Binary alloy on the body-centred tetragonal lattice, with V₁, V₂ and V₃

The infinite body-centred tetragonal lattice consists of the integer points (x, y, z) with all three coordinates even or all odd, with metric R² = x² + y² + 3z². Each site has an occupation n = 0 or 1, and H = Σ V nᵢnⱼ, counting each pair once, with couplings labelled by symmetry class. A solute atom has n = 1, and a host atom n = 0.

class | R² | example | pairs per site
1 | 4 | (0,0,0) to (2,0,0) | 2
2 | 5 | (0,0,0) to (1,1,1) | 4
3 | 8 | (0,0,0) to (2,2,0) | 2

Bound the least energy per site E₀ at each concentration θ from 0 to 1/2, for (V₁, V₂, V₃) = (10, 11, 4), (10, 5, 2), (10, 1, 3), (8, 7, 4), (4, 1, 2) and (3, 2, 2).

With spatial averages θ = ⟨n⟩ and P = ⟨nᵢnⱼ⟩, the energy per site is E = 2V₁P₁ + 4V₂P₂ + 2V₃P₃. An inequality that holds in every state of a small cluster can be averaged over all the cluster's symmetry images. That makes it a linear constraint on these moments in any configuration, periodic or not. Below, a, b, c, … are the values on a cluster's sites, in order, and brackets give the classes of their pairs. Coexisting domains of two structures attain the chord between their points (θ, E). Kanamori's method proves a chord to be E₀ by writing E minus the chord as a sum of nonnegative terms.

For (10, 11, 4), E = 20P₁ + 44P₂ + 8P₃. A search of periodic cells suggests these structures, with moments (θ, P₁, P₂, P₃):
I: the pure host; (0, 0, 0, 0); E = 0
II: solute atoms only where 2x + y ≡ 0 mod 5 (5-site cell, space group I4/m); (1/5, 0, 0, 0); E = 0
III: solute atoms only where 3x − y ≡ 0 mod 8 (4-site cell, space group Immm); (1/4, 0, 0, 1/8); E = 1
IV: solute atoms only where y ≡ 0 mod 3 (3-site cell, space group Immm); (1/3, 1/6, 0, 0); E = 10/3
V: solute atoms only where 3x − y ≡ 0, 2 mod 8 (4-site cell, space group Imma); (1/2, 1/4, 1/8, 1/4); E = 25/2

Chord I–II is exact, as E = 20P₁ + 44P₂ + 8P₃ ≥ 0.
On the 5-site cluster a (0,0,0), b (2,0,0), c (0,2,0), d (2,2,0), e (1,1,1) [ab, ac, bd, cd in class 1; ae, be, ce, de in 2; ad, bc in 3], the integer N = a+b+c+d+e has ⟨N⟩ = 5θ and ⟨N²⟩ = 5θ + 8P₁ + 8P₂ + 4P₃, so (N−1)(N−2) ≥ 0 gives L₁ = 1 − 5θ + 4P₁ + 4P₂ + 2P₃ ≥ 0.
Chord II–III is exact, as E − (20θ − 4) = 4L₁ + 4P₁ + 28P₂ ≥ 0.
On the tetrahedron a (0,0,0), b (2,0,0), c (1,−1,1), d (1,1,1) [ab, cd in 1; ac, ad, bc, bd in 2], N = a+b+c+d has ⟨N⟩ = 4θ and ⟨N²⟩ = 4θ + 4P₁ + 8P₂, so (N−1)(N−2) ≥ 0 gives L₂ = 1 − 4θ + 2P₁ + 4P₂ ≥ 0.
Chord III–IV is exact, as E − (28θ − 6) = 4L₁ + 2L₂ + 20P₂ ≥ 0.
On (0,0,0), (2,2,0), (1,1,1) [ac, bc in 2; ab in 3], (a+b+c−1)(a+b+c−2) ≥ 0 gives L₃ = 1 − 3θ + 2P₂ + P₃ ≥ 0.
On the sites of L₁, N = a+b+c+d+2e has ⟨N⟩ = 6θ and ⟨N²⟩ = 8θ + 8P₁ + 16P₂ + 4P₃, so (N−2)(N−3) ≥ 0 gives L₄ = 3 − 11θ + 4P₁ + 8P₂ + 2P₃ ≥ 0.
Chord IV–V is exact, as E − (55θ − 15) = 4L₂ + 2L₃ + 3L₄ ≥ 0.

The formation energies E − 72θ are −72/5 (II), −17 (III), −62/3 (IV) and −47/2 (V). A linear program at fixed θ also bounds E₀, starting from the range that the one-site moment leaves each term alone (Fréchet's inequalities). The table gives its bound at the θ of II, III, IV and V as larger clusters are admitted, and the worst gap there, relative to the 11/2 by which V beats a random arrangement with the same θ, which has E = 18.

θ | 1/5 | 1/4 | 1/3 | 1/2 | gap
each term alone (Fréchet) | 0 | 0 | 0 | 0 | 227%
plus L on ≤ 3 sites | 0 | 0 | 0 | 4 | 155%
plus L on ≤ 4 sites | 0 | 0 | 10/3 | 11 | 27%
plus L on ≤ 5 sites | 0 | 1 | 10/3 | 25/2 | 0

For (10, 5, 2), E = 20P₁ + 20P₂ + 4P₃. The candidates are:
I: θ = 0, E = 0
II: θ = 1/5, E = 0
III: θ = 1/4, E = 1/2
VI: solute atoms only where x + y + z ≡ 0 mod 3 (3-site cell, space group C2/m); (1/3, 0, 1/12, 1/6); E = 7/3
VII: solute atoms only where x − y ≡ 0 mod 4 (2-site cell, space group Cmmm); (1/2, 0, 1/4, 1/2); E = 7

Chord I–II is exact, as E = 20P₁ + 20P₂ + 4P₃ ≥ 0.
Chord II–III is exact, as E − (10θ − 2) = 2L₁ + 12P₁ + 12P₂ ≥ 0.
Chord III–VI is exact, as E − (22θ − 5) = 2L₁ + 3L₂ + 6P₁ ≥ 0.
On the square a (0,0,0), b (2,0,0), c (0,2,0), d (2,2,0) [ab, ac, bd, cd in 1; ad, bc in 3], N = a+b+c+d has ⟨N⟩ = 4θ and ⟨N²⟩ = 4θ + 8P₁ + 4P₃, so (N−1)(N−2) ≥ 0 gives L₅ = 1 − 4θ + 4P₁ + 2P₃ ≥ 0.
Chord VI–VII is exact, as E − (28θ − 7) = 5L₂ + 2L₅ + 2P₁ ≥ 0.
The formation energies E − 44θ are −44/5 (II), −21/2 (III), −37/3 (VI) and −15 (VII). At θ = 1/2 the linear program's bound, with Fréchet's inequalities always kept, drops from 7 to 23/4 without L₂ and 6 without L₅. No other single L matters there.

For (10, 1, 3), E = 20P₁ + 4P₂ + 6P₃. The candidates are:
I: θ = 0, E = 0
II: θ = 1/5, E = 0
VIII: solute atoms only at (0,0,0), with periods (1,1,1), (3,−1,−1), (−1,3,−1) (4-site cell, space group C2/m); (1/4, 0, 1/16, 0); E = 1/4
VI: θ = 1/3, E = 4/3
VII: θ = 1/2, E = 4

Chord I–II is exact, as E = 20P₁ + 4P₂ + 6P₃ ≥ 0.
Chord II–VIII is exact, as E − (5θ − 1) = L₁ + 16P₁ + 4P₃ ≥ 0.
Chord VIII–VI is exact, as E − (13θ − 3) = L₁ + 2L₅ + 8P₁ ≥ 0.
Chord VI–VII is exact, as E − (16θ − 4) = L₂ + 3L₅ + 6P₁ ≥ 0.
The formation energies E − 30θ are −6 (II), −29/4 (VIII), −26/3 (VI) and −11 (VII). At θ = 1/2 the linear program's bound drops from 4 to 15/4 without L₂ and 3/2 without L₅. No other single L matters there.

For (8, 7, 4), E = 16P₁ + 28P₂ + 8P₃. The candidates are:
I: θ = 0, E = 0
II: θ = 1/5, E = 0
IV: θ = 1/3, E = 8/3
IX: solute atoms only where 2x + y ≡ 0, 1 mod 5 (5-site cell, space group C2/m); (2/5, 1/10, 1/10, 1/10); E = 26/5
V: θ = 1/2, E = 19/2

Chord I–II is exact, as E = 16P₁ + 28P₂ + 8P₃ ≥ 0.
Chord II–IV is exact, as E − (20θ − 4) = 4L₁ + 12P₂ ≥ 0.
Chord IV–IX is exact, as E − (38θ − 10) = L₁ + 3L₄ ≥ 0.
On the sites of L₁, N = a+b+c+d+e has ⟨N⟩ = 5θ and ⟨N²⟩ = 5θ + 8P₁ + 8P₂ + 4P₃, so (N−2)(N−3) ≥ 0 gives L₆ = 3 − 10θ + 4P₁ + 4P₂ + 2P₃ ≥ 0.
Chord IX–V is exact, as E − (43θ − 12) = 3L₄ + L₆ ≥ 0.
The formation energies E − 52θ are −52/5 (II), −44/3 (IV), −78/5 (IX) and −33/2 (V). At θ = 1/2 the linear program's bound drops from 19/2 to 37/4 without L₆. No other single L matters there.

For (4, 1, 2), E = 8P₁ + 4P₂ + 4P₃. The candidates are:
I: θ = 0, E = 0
II: θ = 1/5, E = 0
VIII: θ = 1/4, E = 1/4
IX: θ = 2/5, E = 8/5
VII: θ = 1/2, E = 3

Chord I–II is exact, as E = 8P₁ + 4P₂ + 4P₃ ≥ 0.
Chord II–VIII is exact, as E − (5θ − 1) = L₁ + 4P₁ + 2P₃ ≥ 0.
Chord VIII–IX is exact, as E − (9θ − 2) = L₁ + L₅ ≥ 0.
Chord IX–VII is exact, as E − (14θ − 4) = L₅ + L₆ ≥ 0.
The formation energies E − 16θ are −16/5 (II), −15/4 (VIII), −24/5 (IX) and −5 (VII). At θ = 1/2 the linear program's bound drops from 3 to 2 without L₅ and 11/4 without L₆. No other single L matters there.

For (3, 2, 2), E = 6P₁ + 8P₂ + 4P₃. The candidates are:
I: θ = 0, E = 0
II: θ = 1/5, E = 0
IV: θ = 1/3, E = 1
IX: θ = 2/5, E = 9/5
X: solute atoms only at (0,0,0), (1,3,1), (0,0,2), (0,4,2), (1,−1,3), (1,3,3), with periods (4,0,0), (2,0,2), (1,7,1) (14-site cell, space group C2/m); (3/7, 5/28, 1/7, 0); E = 31/14
XI: solute atoms only where x − z ≡ 0 mod 4 (2-site cell, space group C2/m); (1/2, 1/4, 1/4, 0); E = 7/2

Chord I–II is exact, as E = 6P₁ + 8P₂ + 4P₃ ≥ 0.
Chord II–IV is exact, as E − ((15/2)θ − 3/2) = (3/2)L₁ + 2P₂ + P₃ ≥ 0.
On a (0,−2,0), b (−2,0,0), c (0,0,0), d (2,0,0), e (0,2,0), f (−1,−1,1), g (1,−1,1), k (−1,1,1), l (1,1,1), add these lines, whose means follow the arrows:
  −2(a + b + d + e + f + g + k + l) − 3c → −19θ
  ac + bc + cd + ce + fg + fk + gl + kl → 8P₁
  af + ag + bf + bk + cf + cg + ck + cl + dg + dl + ek + el → 12P₂
  ab + ad + be + de + fl + gk → 6P₃
Over 2⁹ states the least sum is −5, so L₇ = 5 − 19θ + 8P₁ + 12P₂ + 6P₃ ≥ 0.
Chord IV–IX is exact, as E − (12θ − 3) = (1/2)L₁ + (1/2)L₇ ≥ 0.
Chord IX–X is exact, as E − ((29/2)θ − 4) = (1/2)L₆ + (1/2)L₇ ≥ 0.
Chord X–XI is exact, as E − (18θ − 11/2) = L₃ + (3/2)L₆ ≥ 0.
The formation energies E − 18θ are −18/5 (II), −5 (IV), −27/5 (IX), −11/2 (X) and −11/2 (XI). At θ = 3/7 the linear program's bound drops from 31/14 to 61/28 without L₆. No other single L matters there.

The searches whose results were kept took 0.2 s, with candidate clusters and inequalities already listed.